Bottom of the lowest band, from local energies, in a centred rectangular lattice with plane group cm

A particle in the infinite continuum has H = −∇² + V, where

V = −0.8 C₁ + 0.3 C₂
C₁ = cos x cos y
C₂ = sin 2y

The coordinates are the phases bᵢ·r of the conventional cell's reciprocal basis, so ∇² = ∂x² + 2∂y², with energies in units of ħ²b₁²/2m. Reciprocal vectors G = (h, j) have integer entries with h + j even, and |G|² = h² + 2j². Bound the least energy E₀, which is measured from V's mean.

Bounds and percentage ranges are rounded outwards (lower limits down, upper ones up). Percentages come from the printed numbers.

Term by term V ≥ −(0.8×1 + 0.3×1) = −1.1, and subdividing the cell proves V ≥ v = −0.956. To improve on E₀ ≥ −0.956, write H = (∇ + ∇S)†·(∇ + ∇S) + ε, with S real and periodic. Here ε = V + ∇²S − |∇S|² is the local energy of exp(−S). The first term is nonnegative and annihilates exp(−S), so min ε ≤ E₀ ≤ max ε (Barta).

Build S from C₁ and C₂. Each symmetrized wave C below has −∇²C = tC, so its coefficient in ∇Cᵢ·∇Cⱼ is that in CᵢCⱼ times (tᵢ + tⱼ − t)/2.

wave | t | size at most
C₁ | 3 | 1
C₂ | 8 | 1
C₃ = cos x sin y | 3 | 1
C₄ = cos 2x | 4 | 1
C₅ = cos 2y | 8 | 1
C₆ = cos 2x cos 2y | 12 | 1
C₇ = cos x sin 3y | 19 | 1
C₈ = cos 4y | 32 | 1

C₁² = 1/4 + (1/4) C₄ + (1/4) C₅ + (1/4) C₆, so |∇C₁|² = 3/4 + (1/4) C₄ − (1/4) C₅ − (3/4) C₆
C₁C₂ = (1/2) C₃ + (1/2) C₇, so ∇C₁·∇C₂ = 2 C₃ − 2 C₇
C₂² = 1/2 − (1/2) C₈, so |∇C₂|² = 4 + 4 C₈

For S = s₁C₁ + s₂C₂, ε has mean −0.75 s₁² − 4 s₂², and its terms include C₁ times −0.8 − 3 s₁ and C₂ times 0.3 − 8 s₂.

The coefficients −4/15 and 0.0375 would make ∇²S cancel V. Tuned for a term-by-term estimate, S = −0.26 C₁ + 0.037 C₂ gives
ε = −0.056176 − 0.02 C₁ + 0.004 C₂ + 0.03848 C₃ − 0.0169 C₄ + 0.0169 C₅ + 0.0507 C₆ − 0.03848 C₇ − 0.005476 C₈.
The waves add up to at most 0.19094 in size, so E₀ ≥ −0.2472.

Tuned for the true minimum, S = −0.22 C₁ + 0.039 C₂ gives
ε = −0.042384 − 0.14 C₁ − 0.012 C₂ + 0.03432 C₃ − 0.0121 C₄ + 0.0121 C₅ + 0.0363 C₆ − 0.03432 C₇ − 0.006084 C₈.
At (0, 3π/2), ε ≈ −0.1776, and subdivision proves −0.1885 ≤ ε ≤ 0.132 everywhere.

Since min ε is concave in S, it can be maximized numerically, and then proved by subdivision. The listed waves join S in order of their terms' sizes in the last ε above. The shortfall is measured from the upper end of −0.05875 ≤ E₀ ≤ −0.05874, which Ritz's method and a Schur complement give in 463 fully symmetric functions (the ground state is positive, so it has that symmetry).

waves in S | rounded coefficients of C₁, C₂ | E₀ ≥ | relative shortfall | time
C₁ and C₂ | −0.22, 0.039 | −0.1870 | 218% | 19 ms
+ C₃, C₆ | −0.26, 0.033 | −0.1098 | 87% | 33 ms
+ C₄, C₅, C₇, C₈ | −0.27, 0.037 | −0.0677 | 15% | 45 ms
+ 8 more from the previous row's ε | −0.26, 0.037 | −0.0650 | 11% | 92 ms
+ 16 more from the previous row's ε | −0.26, 0.037 | −0.0628 | 6.9% | 0.3 s

Add one wave to C₁ and C₂ and optimize again. C₃ with a rounded coefficient of 0.024 gives E₀ ≥ −0.1331 (removing 42% of the shortfall), C₄ with −0.014 gives −0.1434 (34%), C₅ with 0.0077 gives −0.1455 (32%), C₆ with 0.0070 gives −0.1317 (43%), C₇ with −0.0034 gives −0.1370 (39%) and C₈ with −0.0015 gives −0.1662 (16%).

Second-order perturbation theory gives −0.8²×(1/4)/3 − 0.3²×(1/2)/8 ≈ −0.05896, which is provably too low, by 0.35% to 0.38% of |E₀|.